A particle in a floor plan of 15 rectangles

· A · · ·
B C D E F
G H I J K
L M N O ·

The columns are 1, 3, 1, 1 and 1 wide, and the rows, from the top, 1, 1, 1 and 2 high. Bound the lowest eigenvalue λ of the continuum −∇² in the lettered region, with ψ = 0 on its walls. Is the five-point finite-difference eigenvalue a bound here?

Bounds are rounded outwards (lower ones down, upper ones up). Gaps and percentages come from the printed bounds.

Enlarging the region lowers λ, so the enclosing 7×5 box gives λ ≥ π²(1/49 + 1/25) ≥ 0.5962. Rounding it into a disc of the same area 29 also lowers it (Faber–Krahn), so λ ≥ 2.4048²π/29 ≥ 0.6264. Along a wall-to-wall chord of length ℓ, the kinetic energy is at least π²/ℓ² per unit probability. Summed over the axis-parallel chords through a point, 1/ℓ² is 1/49 + 1/25 = 74/1225 in C and H; 1/36 + 1/25 = 61/900 in M; 1/49 + 1/16 = 65/784 in B, D, E, G, I and J; 1/36 + 1/16 = 13/144 in L, N and O; 1/25 + 1/9 = 34/225 in A; 1/49 + 1/4 = 53/196 in F and K. So λ ≥ 74π²/1225 ≥ 0.5962.

The inscribed 6×4 rectangle BCDEGHIJLMNO gives λ ≤ 13π²/144 ≤ 0.8911. A better trial state mixes the normalized ground states of two rectangles, each extended by zero: u₁ on BCDEGHIJLMNO (6×4, level 0.8911) and u₂ on ACHM (3×5, level 1.492). Where they overlap, (∫uᵢuⱼ, ∫∇uᵢ·∇uⱼ) is (0.762, 0.510) for u₁u₂. These are rounded to the safe side, and ψ = 5u₁ + u₂ has ∫ψ² ≥ 33.62 and ∫|∇ψ|² ≤ 28.8695, so λ ≤ 0.8588.

Hersch's method gives each shared edge its own number p, and adds p∫ψ² over that edge to the energy on one side and −p∫ψ² on the other, which changes nothing in total. Each rectangle then separates into intervals with these Robin coefficients at their ends (∞ at walls), and λ is at least the lowest rectangle's level. The table gives each interval's two coefficients and its ground state, with rounded constants and coordinates measured within the rectangle, and adds up the exact levels, each rounded down.

rectangle | x ends: ground state | y ends: ground state | level ≥
A | (∞, ∞): sin(πx/3) | (−1.11, ∞): sinh(0.581(1−y)) | 1.096 − 0.338 = 0.758
B | (∞, −1.31): sinh(0.995x) | (−0.34, ∞): sin(1.32(1−y)) | −0.990 + 1.738 = 0.748
C | (1.31, 0.69): sin(0.644x + 0.46) | (−0.33, 1.11): sin(0.572(1−y) + 0.48) | 0.415 + 0.326 = 0.741
D | (−0.69, 0.65): cosh(0.703(1−x) + 1.6) | (−0.55, ∞): sin(1.11(1−y)) | −0.495 + 1.234 = 0.739
E | (−0.65, 1.08): sinh(0.488(1−x) + 0.49) | (−0.65, ∞): sin(0.990(1−y)) | −0.239 + 0.979 = 0.740
F | (−1.08, ∞): sinh(0.494(1−x)) | (−0.65, ∞): sin(0.990(1−y)) | −0.244 + 0.979 = 0.735
G | (∞, −0.91): sin(0.515x) | (0.16, 0.34): cos(0.688y − 0.23) | 0.265 + 0.472 = 0.737
H | (0.91, 0.34): sin(0.535x + 0.53) | (0.14, 0.33): cos(0.667y − 0.21) | 0.286 + 0.444 = 0.730
I | (−0.34, 0.73): sin(0.354(1−x) + 0.45) | (0.13, 0.55): cos(0.780y − 0.17) | 0.125 + 0.607 = 0.732
J | (−0.73, 1.81): sinh(0.422(1−x) + 0.24) | (0.36, 0.65): cos(0.957y − 0.36) | −0.178 + 0.915 = 0.737
K | (−1.81, ∞): sinh(1.69(1−x)) | (∞, 0.65): sin(1.90y) | −2.860 + 3.611 = 0.751
L | (∞, −0.9): sin(0.542x) | (∞, −0.16): sin(0.668y) | 0.294 + 0.445 = 0.739
M | (0.9, 0.28): sin(0.516x + 0.52) | (∞, −0.14): sin(0.685y) | 0.266 + 0.468 = 0.734
N | (−0.28, 0.81): sin(0.507(1−x) + 0.56) | (∞, −0.13): sin(0.693y) | 0.256 + 0.479 = 0.735
O | (−0.81, ∞): sin(0.741(1−x)) | (∞, −0.36): sin(0.446y) | 0.548 + 0.198 = 0.746

Hence λ ≥ 0.730, set by H. Subdividing tightens this. Each row below uses the optimal p on its grid for the lower bound, and Rayleigh–Ritz with piecewise biquadratic functions for the upper one. Graded parts grow as 1:3:5:… from both ends.

parts per side | numbers p | functions | lower | upper | gap/upper | time
1 | 21 | 43 | 0.735 | 0.767 | 4.2% | 7 ms
2 equal | 102 | 205 | 0.741 | 0.763 | 2.9% | 20 ms
4 equal | 444 | 889 | 0.749 | 0.760 | 1.4% | 40 ms
8 equal | 1848 | 3697 | 0.7543 | 0.7590 | 0.62% | 0.3 s
8 graded | 1848 | 3697 | 0.7563 | 0.7585 | 0.29% | 0.2 s
16 graded | 7536 | 15073 | 0.75774 | 0.75837 | 0.083% | 0.9 s

The certificate's 0.730 closes 79% of the gap between Faber–Krahn's 0.6264 and the upper bound 0.75837.

On a box, the five-point Laplacian always underestimates λ. On this region it gives, in floating point:

spacing | inner points | eigenvalue | verdict
1/2 | 93 | 0.76696 | too high
1/3 | 226 | 0.76438 | too high
1/4 | 417 | 0.76283 | too high
1/6 | 973 | 0.76120 | too high
1/8 | 1761 | 0.76038 | too high
1/12 | 4033 | 0.75958 | too high
1/16 | 7233 | 0.75921 | too high

So it is not a lower bound here.